Exact dimer ground states of a spin-(3/2, 3/2, ½) chain with one dimer and a lone spin per cell

Each cell n ∈ ℤ has spins aₙ, bₙ and cₙ of lengths 3/2, 3/2 and ½ (ħ = 1), in that order. With Tₙ = aₙ + bₙ,

H = D + λV, D = Σₙ 0.5 Tₙ², V = Σₙ [bₙ·Tₙ₊₁ + cₙ·Tₙ + 2 aₙ₊₁·Tₙ + bₙ₊₁·Tₙ].

Singlets on these dimers have energy 0. Bracket the range −λ₋ ≤ λ ≤ λ₊ in which no state is lower.

Bounds are rounded outwards (lower ones down, upper ones up), but values after ≈ are rounded to the nearest. Percentages come from the printed bounds.

If C is a spin, or a sum of spins, outside a dimer of total spin T, and has length at most ℓ, then −r T²/2 ≤ C·T ≤ ℓ T²/2, with r = 1 for ℓ = ½ and ℓ + 1 otherwise, the triplet being the worst case. H ≥ 0 as long as each dimer's term in D pays for its terms in λV.

For λ > 0, the terms of V, grouped by dimer, obey (bₙ₋₁ + cₙ + aₙ₊₁ + bₙ₊₁)·Tₙ + aₙ₊₁·Tₙ ≥ −(6 + 5/2) Tₙ²/2, so λ₊ ≥ 2/17. H is also the sum of the translates of

0.3 T₁² + 0.2 T₂² + λ[b₁·T₂ + c₁·T₁ + 2 a₂·T₁ + b₂·T₁],

which on a₁…b₂ first turns negative at |λ| = 0.1806 for total spin ½, 0.2074 for 3/2, 0.2624 for 5/2 and 0.3896 for 7/2 (and no sooner for any other), so λ₊ ≥ 0.18.

Any state with ⟨λV⟩ < 0 wins once |λ| > ⟨D⟩/|⟨V⟩|. Trial states that gained little or nothing are left out. As a product state that repeats every two cells, couple b₁ + a₃ (spin 3) with a₂ to total spin 3/2, pointing up, so that, for example, ⟨b₁·a₂⟩ = −3, ⟨bᶻ₁⟩ = 6/5 and ⟨aᶻ₂⟩ = −9/10; point c₂ up and c₁, b₂ down. Per cell this has ⟨D⟩ = 1029/200 and ⟨V⟩ = −438/25, so λ₊ ≤ 343/1168 ≈ 0.2937. Matrix-product states of bond dimension χ give λ₊ ≤ 5.8757/21.6472 ≤ 0.2715 (χ = 4), 0.8974/3.9611 ≤ 0.2266 (χ = 8), 0.7685/3.4832 ≤ 0.2207 (χ = 16) and 0.7701/3.5004 ≤ 0.2201 (χ = 32). Sharing each term among its copies in a cluster, equally or optimally, gives these lower bounds on λ₊:

best cluster tried of each length | equal shares | optimized | short of 0.2201 by | time
a₁…b₂ | 0.178 | 0.180 | 18% | 0.06 s
a₁…c₂ | 0.180 | 0.180 | 18% | 0.08 s
b₁…b₃ | 0.172 | 0.197 | 10% | 0.6 s
b₁…c₃ | 0.185 | 0.197 | 10% | 3 s

So 0.197 ≤ λ₊ ≤ 0.2201. The lower bound comes from the row b₁…b₃, and the upper from the state with χ = 32, by separate certificates that are not printed.

For λ < 0, the terms of −V, grouped by dimer, obey −(bₙ₋₁ + cₙ + aₙ₊₁ + bₙ₊₁)·Tₙ − aₙ₊₁·Tₙ ≥ −(5 + 3/2) Tₙ²/2, so λ₋ ≥ 2/13. H is also the sum of the translates of

0.25 T₁² + 0.25 T₂² + λ[b₁·T₂ + c₁·T₁ + 2 a₂·T₁ + b₂·T₁],

which on a₁…b₂ first turns negative at |λ| = 0.3138 for total spin 5/2, 0.3128 for 9/2, 0.3187 for 11/2 and 4/13 for 13/2 (and no sooner for any other), so λ₋ ≥ 4/13.

As a product state that repeats every cell, point a₁, b₁, c₁ up. Per cell this has ⟨D⟩ = 6 and ⟨V⟩ = 39/2, so λ₋ ≤ 4/13 ≈ 0.3077. So λ₋ = 4/13 exactly.